23 electrons with spin and two valleys in a two-dimensional parabolic dot

N = 23 electrons with spin and two valleys have H = Σ½(pᵢ² + rᵢ²) + ΣV(rᵢⱼ) on ℝ², in oscillator units, with V = 0.5/r for each of 253 pair distances r. E is the ground-state energy.

Bounds are rounded outwards (lower ones down, upper ones up), and the constants in the tangent and Onsager bounds in the safe direction. Gaps come from the printed numbers.

Filling shells gives 4 × 1 + 8 × 2 + 11 × 3 = 53 for V = 0, of which 52 is internal. Keeping fractions x of the internal kinetic energy and y of the trap leaves 52√(xy).

Tangent: convexity in r² gives 1/r ≥ 3/(2 × 2.7) − r²/(2 × 2.7³). Over 253 pairs that uses 23 × 0.5/2.7³ ≤ 0.58427 of the trap, so E ≥ 1 + 52√0.41573 + 189.75/2.7, at least 104.80.

Pairs: give them 0.3 of the kinetic energy and 0.71 of the trap, as 0.6p²/23 + 0.71r²/46 + 0.5/r each. Its levels are certified to be at least 0.3309 if even and 0.3352 if odd, and the Young diagram [4⁵,3] allows the most even pairs, (253 − 22)/2 = 115.5. So E ≥ 1 + 52√(0.7 × 0.29) + 115.5 × 0.3309 + 137.5 × 0.3352 ≥ 108.73. Giving them everything, as Hall and Post do, yields 106.34.

Onsager: centre a countercharge 23 on the centre of mass, ρ = 0, with surface density ∝ √(3.5² − ρ²). In the plane its potential is at least 17.25π(1 − ρ²/24.5)/3.5, and its self-energy is 158.7π/3.5. Spreading each electron on a sphere of radius 3.5/√69 costs at most √69/3.5. As field energy is positive, ΣV + 0.63199 × ½Σρᵢ² ≥ 0.5 × (213.673 − 54.587) up to rounding, so E ≥ 1 + 52√0.36801 + 79.543, at least 112.08.

From above, average the C(12, 11) determinants of least quanta at internal frequency Ω. By relative quanta q, with 1/r in units of √(πΩ/2):
q | pairs | ⟨1/r⟩ | product
0 | 489/8 | 1 | 61.125
1 | 195/2 | 1/2 | 48.750
2 | 45 | 1/2 | 22.500
3 | 40 | 3/8 | 15.000
4 | 75/8 | 3/8 | 3.516
The sum is 150.891, so the energy is 1 + 26(Ω + 1/Ω) + 94.557√Ω, and Ω = 0.54 gives E ≤ 132.68.

Relative to the shift 132.68 − 53, the gaps are 35% for the tangent, 30% for pairs and 26% for Onsager, so 112.08 ≤ E ≤ 132.68.

For other N:
N | free | tangent point | tangent bound | radius | Onsager | Ω | upper
11 | 18 | 2.2 | 31.57 | 2.95 | 31.24 | 0.59 | 39.26
22 | 50 | 2.7 | 97.71 | 3.5 | 104.03 | 0.54 | 123.49
24 | 56 | 2.75 | 112.04 | 3.55 | 120.37 | 0.53 | 142.10
46 | 150 | 3.3 | 325.62 | 4.25 | 370.15 | 0.49 | 418.74